The spectral gap from a supersymmetric partner

(a) On the line let W = 3 tanh³x − (1/4) tanh²x + 2 tanh x and H₋ = −d²/dx² + W² − W′. Bound the gap Δ above its ground state.
(b) As in (a), with W = 3 tanh³x − (1/4) tanh²x + 6 tanh x.

Bounds are rounded outwards (lower ones down, upper ones up). Percentages come from the rounded numbers as printed.

(a) With Q = d/dx + W, H₋ = Q†Q annihilates the normalizable exp(−∫W). QQ† has the same spectrum without that zero, so Δ is the lowest level of H = QQ† = −d²/dx² + V, with V = W² + W′. Put t = tanh x ∈ (−1, 1), so that t′ = 1 − t² and V = 9t⁶ − 3t⁵/2 + 49t⁴/16 − t³/2 + 11t² − t/2 + 2, which tends to 441/16 on the left and 361/16 on the right.

The Bakry–Émery bound Δ ≥ inf 2W′ says nothing, as 2W′ = −18t⁴ + t³ + 14t² − t + 4 gets down to 0.

For real w(x), integrating ‖ψ′ + wψ‖² by parts gives H = A†A + U, with A = d/dx + w and U = V + w′ − w². As A†A ≥ 0, Δ ≥ inf U, and a number lies under U if the difference can be written with no negative term.

With w = at, U = 9t⁶ − 3t⁵/2 + 49t⁴/16 − t³/2 + (−a² − a + 11)t² − t/2 + a + 2, and inf U is largest near a = 2.90. For w = 11t/4,
  w′ = 11/4 − 11t²/4 and w² = 121t²/16
  U = 9t⁶ − 3t⁵/2 + 49t⁴/16 − t³/2 + 11t²/16 − t/2 + 19/4
  U − 14/3 = 9t⁴(t − 1/12)² + (t − 1/4)²[3(t + 1/6)² + 35/48] + (3/16)(t − 5/12)² ≥ 0
so Δ ≥ 14/3 > 4.666.

With w = bt + a, U = 9t⁶ − 3t⁵/2 + 49t⁴/16 − t³/2 + (−b² − b + 11)t² − (2ab + 1/2)t − a² + b + 2, and inf U is largest near a = −0.0982 and b = 3.05. For w = 3t − 1/12,
  w′ = 3 − 3t² and w² = 9t² − t/2 + 1/144
  U = 9t⁶ − 3t⁵/2 + 49t⁴/16 − t³/2 − t² + 719/144
  U − 39/8 = (t + 1/3)²[9t²(t − 5/12)² + (11/2)(t − 35/88)² + 3099/74624] + (841/3816)(t − 8/29)² ≥ 0
so Δ ≥ 39/8 = 4.875.

No orthogonality is needed for an upper bound on the partner. Take ψ = φ = e^(x/6) (sech x)^(7/2), so that ψ′/φ = 1/6 − 7t/2. Averaging over the normalized φ², (n + 7)⟨tⁿ⁺¹⟩ = n⟨tⁿ⁻¹⟩ + (1/3)⟨tⁿ⟩, so ⟨t⟩ = 1/21, ⟨t²⟩ = 8/63, ⟨t³⟩ = 26/1701, ⟨t⁴⟩ = 197/5103, ⟨t⁵⟩ = 103/15309 and ⟨t⁶⟩ = 2242/137781. Then
  kinetic = ⟨49t²/4 − 7t/6 + 1/36⟩ = 14/9 − 1/18 + 1/36 = 55/36
  potential = ⟨9t⁶ − 3t⁵/2 + 49t⁴/16 − t³/2 + 11t² − t/2 + 2⟩ = 2242/15309 − 103/10206 + 1379/11664 − 13/1701 + 88/63 − 1/42 + 2 = 886687/244944
and Δ ≤ 55/36 + 886687/244944 < 5.148.

So 4.875 ≤ Δ ≤ 5.148, a gap of 5.3% of Δ itself. Numerically (uncertified) Δ ≈ 5.1397. On the same scale the lower bounds 4.666 and 4.875 miss it by 9.2% and 5.2%, and the upper by 0.16%.

(b) Put t = tanh x ∈ (−1, 1), so that t′ = 1 − t² and V = 9t⁶ − 3t⁵/2 + 433t⁴/16 − 5t³/2 + 39t² − t/2 + 6, which tends to 1369/16 on the left and 1225/16 on the right.

With w = at, U = 9t⁶ − 3t⁵/2 + 433t⁴/16 − 5t³/2 + (−a² − a + 39)t² − t/2 + a + 6, and inf U is largest near a = 5.95. For w = 6t,
  w′ = 6 − 6t² and w² = 36t²
  U = 9t⁶ − 3t⁵/2 + 433t⁴/16 − 5t³/2 − 3t² − t/2 + 12
  U − 469/40 = 9t⁴(t − 1/12)² + 27(t² − 5t/108 − 1/12)² + (623/432)(t − 153/623)² + 13/24920 ≥ 0
so Δ ≥ 469/40 = 11.725.

With w = bt³ + at, U = (9 − b²)t⁶ − 3t⁵/2 + (−2ab − 3b + 433/16)t⁴ − 5t³/2 + (−a² − a + 3b + 39)t² − t/2 + a + 6, and inf U is largest near a = 6.03 and b = 1.85. For w = 7t³/4 + 6t,
  w′ = −21t⁴/4 − 3t²/4 + 6 and w² = 49t⁶/16 + 21t⁴ + 36t²
  U = 95t⁶/16 − 3t⁵/2 + 13t⁴/16 − 5t³/2 + 9t²/4 − t/2 + 12
  U − 239/20 = (5/4)(t − 1/5)² + t²(t − 1/2)²[(95/16)(t + 71/190)² + 61539/21280] + (5/112)t²(t + 5/4)² ≥ 0
so Δ ≥ 239/20 = 11.95.

Take ψ = φ = (sech x)^(13/2), so that ψ′/φ = −13t/2. Averaging over the normalized φ², (n + 13)⟨tⁿ⁺¹⟩ = n⟨tⁿ⁻¹⟩, so ⟨t⟩ = 0, ⟨t²⟩ = 1/14, ⟨t³⟩ = 0, ⟨t⁴⟩ = 3/224, ⟨t⁵⟩ = 0 and ⟨t⁶⟩ = 5/1344. Then
  kinetic = ⟨169t²/4⟩ = 169/56
  potential = ⟨9t⁶ − 3t⁵/2 + 433t⁴/16 − 5t³/2 + 39t² − t/2 + 6⟩ = 15/448 + 1299/3584 + 39/14 + 6 = 4701/512
and Δ ≤ 169/56 + 4701/512 = 43723/3584 < 12.200.

So 11.950 ≤ Δ ≤ 12.200, a gap of 2.1% of Δ itself. Numerically (uncertified) Δ ≈ 12.1878. On the same scale the lower bounds 11.725 and 11.950 miss it by 3.8% and 2.0%, and the upper by 0.10%.